Delsarte–Yudin bounds for 130 particles on the sphere S⁷ with the Yukawa repulsion exp(−2.5r)/r

N = 130 classical particles lie on the unit sphere in ℝ⁸, and r is the chord between two. The energy E sums exp(−2.5r)/r over all 8385 pairs, and E₀ is its minimum.

Bounds are rounded outwards (lower ones down, upper ones up). Gaps come from the printed bounds, and shares of the gap are rounded so that they add up.

Write exp(−2.5r)/r as f(t), with t = x·y = 1 − r²/2. The zonal polynomials of S⁷ are P₁ = t, P₂ = (8t² − 1)/7, P₃ = (10t³ − 3t)/7, P₄ = (40t⁴ − 20t² + 1)/21, P₅ = (56t⁵ − 40t³ + 5t)/21, P₆ = (896t⁶ − 840t⁴ + 180t² − 5)/231, … By the addition theorem, each structure factor S_k = 1 + (1/65) Σ_pairs P_k(t) is a sum of squares. For h = Σ c_k P_k,
E = 8450 c₀ − 65 h(1) + Σ_pairs (f − h) + 65 Σ_(k≥1) c_k S_k,
so E₀ ≥ 8450 c₀ − 65 h(1) if h ≤ f and c₁, c₂, … ≥ 0.

Where should h touch f? The uniform moments are ⟨t^j⟩ = 0, 1/8, 0, 3/80, 0, 1/64, … If S₁ to S_m vanished, a particle's 129 partners would have Σ t^j = 130⟨t^j⟩ − 1 = −1, 61/4, −1, 31/8, −1, 33/32, … up to j = m. Rule m, the Gauss or Radau quadrature for these sums, puts w partners at each root t of a polynomial. As f's derivatives are nonnegative, its Hermite interpolant there is an h ≤ f. Each has c_k ≥ 0, and proves E₀ ≥ 65 Σ w f. The last column is the rule's own 1 + Σ w P_(m+1)(t), which no real configuration can make negative. All entries are calculated from the unrounded t and w.
m | polynomial | t (w) | f(t) | lower bound | S_(m+1)
1 | 129t + 1 | −0.008 (129) | 0.02025 | 169.7 | −17
2 | (t + 1)(512t − 57) | −1 (13.82), 0.111 (115.18) | 0.003369, 0.02677 | 203.4 | −18
3 | 484t² + 28t − 57 | −0.373 (60.53), 0.315 (68.47) | 0.009577, 0.04586 | 241.7 | −3.8
4 | (t + 1)(570t² − 58t − 57) | −1 (2.45), −0.269 (71.07), 0.371 (55.48) | 0.003369, 0.01169, 0.05403 | 249.37 | −3.1
5 | 430t³ + 140t² − 101t − 14 | −0.620 (17.06), −0.125 (68.63), 0.419 (43.31) | 0.006174, 0.01567, 0.06275 | 253.42 | 0.67
At m = 6 the rule needs w = −1.1 at t = −1. Rule 5 has S₇ = 2.9, S₈ = 1.4, S₉ = −0.43, S₁₀ = 0.87, S₁₁ = 1.5.

For an explicit h of degree 5, round the nodes to −0.6, −0.6, −0.1, −0.1, 0.4, 0.4 (doubled where h is tangent). Calculated unrounded and shown to 6 decimals, f's divided differences are
order 0: 0.006386, 0.006386, 0.016534, 0.016534, 0.059026, 0.059026
order 1: 0.01092, 0.020297, 0.035384, 0.084984, 0.183897
order 2: 0.018755, 0.030173, 0.099201, 0.197825
order 3: 0.022837, 0.069027, 0.197249
order 4: 0.04619, 0.128222
order 5: 0.082032
h = 0.006386 + 0.01092(t + 0.6) + 0.018755(t + 0.6)² + 0.022837(t + 0.6)²(t + 0.1) + 0.04619(t + 0.6)²(t + 0.1)² + 0.082032(t + 0.6)²(t + 0.1)²(t − 0.4)
= 0.020559 + 0.045806t + 0.063494t² + 0.091605t³ + 0.128222t⁴ + 0.082032t⁵
= 0.033305 + 0.083542 P₁ + 0.111654 P₂ + 0.105139 P₃ + 0.067317 P₄ + 0.030762 P₅.
Here f − h = (t + 0.6)²(t + 0.1)²(t − 0.4)² f⁽⁶⁾(ξ)/720 ≥ 0, h(1) = 0.43172 and E₀ ≥ 253.3.

Rule 5 violates S₉ ≥ 0. Linear programs go further, with h ≤ f proved in interval arithmetic.
degree | k > 5 held at S_k ≈ 0 | nearest shells t (w) with w ≥ 0.01, uncertified | lower bound | next S_k ≤ −0.002 (k ≤ 20) | seconds
9 | 9 | −0.435 (13.89), −0.098 (63.09), 0.423 (42.17) | 253.59 | – | 0.06

The best of 446 numerical descents has, numerically, 130 inequivalent sites, with t from −0.866 to 0.560. Its verified energy gives 253.59 ≤ E₀ ≤ 254.87. Random positions average 298.82, so the correlation energy (the amount that the upper bound saves) is 43.95. Relative to the correlation energy, the gap is 194% at degree 1, 117% at 2, 30% at 3, 13% at 4, 3.3% at 5 and 2.9% at 9.

Of the remaining gap of 1.28, Σ (f − h) supplies 61.3% (all shares are uncertified, and from unrounded values). Here the trial's pairs are assigned to the relaxed optimum's nearest shell in t:
r | partners, relaxed | partners, trial | share of gap
1.074 | 42.2 | 43.92 | 47.7%
1.482 | 63.1 | 55.57 | 9.1%
1.694 | 13.9 | 21.51 | 0.7%
1.829 | 9.85 | 8 | 3.8%
The S_k supply 38.7%. Forbidding P_k at degree 9 adds the last column to the relative gap. A 0 means zero within the solvers' tolerance.
k | c_k | relaxed S_k | trial S_k | share of gap | loss
1 | 0.0838 | 0 | 1.4×10⁻⁷ | under 0.1% | 417%
2 | 0.113 | 0 | 0.00014 | 0.1% | 176%
3 | 0.107 | 0 | 0.0012 | 0.6% | 101%
4 | 0.0693 | 0 | 0.0078 | 2.8% | 25%
5 | 0.0302 | 0 | 0.061 | 9.5% | 8.4%
6 | 0 | 0.85 | 1.4 | 0% | 0
7 | 0 | 2.6 | 1.9 | 0% | 0
8 | 0 | 1.4 | 0.89 | 0% | 0
9 | 0.00686 | 0 | 0.73 | 25.7% | 0.40%

No slack term can exceed the gap, so a ground state has every r ≥ 0.28 (by interval bounds on the last f − h; the trial's least is 0.938) and S₁ ≤ 1.28/(65c₁) ≤ 0.24, or |Σx| ≤ 5.6.